Ground-space overlaps and the gap of a 4-state chain with a matrix-product ground state

On an infinite chain with the states |0⟩, |1⟩, |2⟩, |3⟩, Ω has amplitudes ⋯A(s₁)A(s₂)⋯, where
A(0) = [[2,0], [0,1]]
A(1) = [[1,0], [0,−1]]
A(2) = [[0,1], [1,0]]
A(3) = [[0,1], [−1,0]]
In H = Σhᵢ, each h projects 2 adjacent sites on the kernel of their density matrix in Ω. Bound the bulk gap Δ.

All bounds are rounded outwards (lower ones down, upper ones up). Percentages come from the printed bounds.

The entries of A(s₁)A(s₂) give the 2-site states that occur in Ω:
(1,1): 4|00⟩ + 2|01⟩ + 2|10⟩ + |11⟩ + |22⟩ − |23⟩ + |32⟩ − |33⟩
(1,2): 2|02⟩ + 2|03⟩ + |12⟩ + |13⟩ + |20⟩ − |21⟩ + |30⟩ − |31⟩
(2,1): |02⟩ − |03⟩ − |12⟩ + |13⟩ + 2|20⟩ + |21⟩ − 2|30⟩ − |31⟩
(2,2): |00⟩ − |01⟩ − |10⟩ + |11⟩ + |22⟩ + |23⟩ − |32⟩ − |33⟩
They span 4 of 16 dimensions. Products of length 1 span all 2×2 matrices and 2 sites have exactly 4 zero-energy states. So on any longer stretch those differ only by their end indices, and Ω is the infinite chain's only one.

Lower bounds. Let εₘ be the least nonzero level of m consecutive terms with open ends. Terms more than 1 apart commute, so their products are ≥ 0, and ‖h‖ ≤ 1. Squaring the block and adding its translates, as Knabe did, then gives Δ ≥ (mεₘ − 1)/(m − 1). Gosset and Mozgunov's weights j(m + 1 − j) on the terms give (25/21)(ε₄ − 1/5) at m = 4. A semidefinite program also finds a γ for which H² − γH splits into positive m-term pieces and positive distant products, so Δ ≥ γ.
m | largest matrix | εₘ ≥ | Knabe | Gosset–Mozgunov | unknowns in the program | γ | seconds
2 | 32 | 59/77 | 41/77 | 41/77 | 42 | 0.638 | 0.04
3 | 128 | 0.7125 | 0.568 | 55/96 | 930 | 0.6694 | 0.9
4 | 512 | 0.6959 | 0.594 | 0.590 | – | not run | 0.3

The transfer map E(X) = ΣA(s)XA(s)ᵀ is [[5,2], [2,2]] on X₁₁,X₂₂ and 1 on X₁₂ (likewise transposed). From (x − 1)³(x − 6) = 0 its top eigenvalue is λ = 6, with left eigenvector L = diag(2, 1) and right R = diag(2, 1). The next in modulus is 1, so the correlation length is 0.558.

Inner products of n-site ground states are entries of Eⁿ, here block by block:
E²: [[29,14], [14,8]]; 1
E³: [[173,86], [86,44]]; 1
E⁴: [[1037,518], [518,260]]; 1
E⁵: [[6221,3110], [3110,1556]]; 1
They fix δ = ‖G_XY G_YZ − G_XYZ‖, where G projects on the zero-energy states of adjacent stretches X, Y, Z. Following Fannes, Nachtergaele and Werner, cover the chain by blocks XY of m terms, s = |X| = |Z| sites apart. Each is at least εₘ(1 − G), and those projectors add up to an operator with gap at least 1 − 2δ. Averaging over the s placements gives Δ ≥ (s/m)εₘ(1 − 2δ):
2+1+2 sites: δ ≤ 0.183, Δ ≥ (2/2)·59/77·0.634 ≥ 0.485
2+2+2 sites: δ ≤ 0.0309, Δ ≥ (2/3)·0.7125·0.9382 ≥ 0.445
3+2+3 sites: δ ≤ 0.0284, Δ ≥ (3/4)·0.6959·0.9432 ≥ 0.492
Nachtergaele's martingale method instead sorts an excitation by the leftmost site Z at which it leaves the ground space. If YZ has n sites and m terms, X is infinite and δ√n < 1, then Δ ≥ εₘ(1 − δ√n)²/m:
∞+2+1 sites: δ ≤ 0.0344, δ√3 ≤ 0.06, Δ ≥ 59/77·0.94²/2 ≥ 0.338
∞+3+1 sites: δ ≤ 0.00578, δ√4 ≤ 0.012, Δ ≥ 0.7125·0.988²/3 ≥ 0.231
∞+4+1 sites: δ ≤ 0.000965, δ√5 ≤ 0.003, Δ ≥ 0.6959·0.997²/4 ≥ 0.172

One site has density matrix [[17,7,0,0], [7,5,0,0], [0,0,4,0], [0,0,0,4]]/30. A single mode Σₓe^(ikx)(Oₓ − ⟨O⟩)Ω is orthogonal to Ω, so Δ is at most its energy f/S, where f and S are the Fourier sums over all x of ⟨O₀†HOₓ⟩ and of the connected Cₓ = ⟨O₀†Oₓ⟩. The 9 best distinct bounds from the |s⟩⟨t|, with k the best multiple of π/2 or π/3 for each O:
O | ⟨O⟩ | C₀, C₁, C₂ | f | k | S | Δ ≤
|0⟩⟨0| | 17/30 | 221/900, 1/25, 1/150 | 0.396 + (25/594) cos k | 0 | 0.342 | 1.29
|0⟩⟨1| | 7/30 | 101/900, 1/25, 1/150 | 0.1392 + 0.05190 cos k | 0 | 937/4500 | 0.918
|0⟩⟨2| | 0 | 2/15, 2/45, 1/135 | 0.150 + (76/1485) cos k | 0 | 6/25 | 0.839
|1⟩⟨0| | 7/30 | 461/900, 1/25, 1/150 | 0.911 + 0.0242 cos k | 0 | 0.608 | 1.54
|1⟩⟨2| | 0 | 2/15, −1/45, −1/270 | 64/297 − (136/2079) cos k | π/2 | 26/185 | 1.54
|2⟩⟨0| | 0 | 17/30, 2/45, 1/135 | 0.751 − (59/1485) cos k | 0 | 101/150 | 1.06
|2⟩⟨1| | 0 | 1/6, −1/45, −1/270 | 0.2326 − (119/1485) cos k | π/3 | 139/930 | 1.29
|2⟩⟨2| | 2/15 | 26/225, 1/100, 1/600 | 611/2970 + (37/4158) cos k | 0 | 157/1125 | 1.54
|2⟩⟨3| | 0 | 2/15, −1/36, −1/216 | 611/2970 − 0.0787 cos k | π/2 | 79/555 | 1.45
Optimizing a plane wave of one tensor that replaces the A's on 1, 2, 3, 4 sites (12, 48, 192, 768 parameters, 4 s) gives Δ ≤ 0.6746, 0.6737, 0.6736, 0.6736 at k = 0.

So 0.6694 ≤ Δ ≤ 0.6736, a width of 0.62% of the upper bound. Overlapping blocks reach 73% of the upper bound, and the martingale method 50%.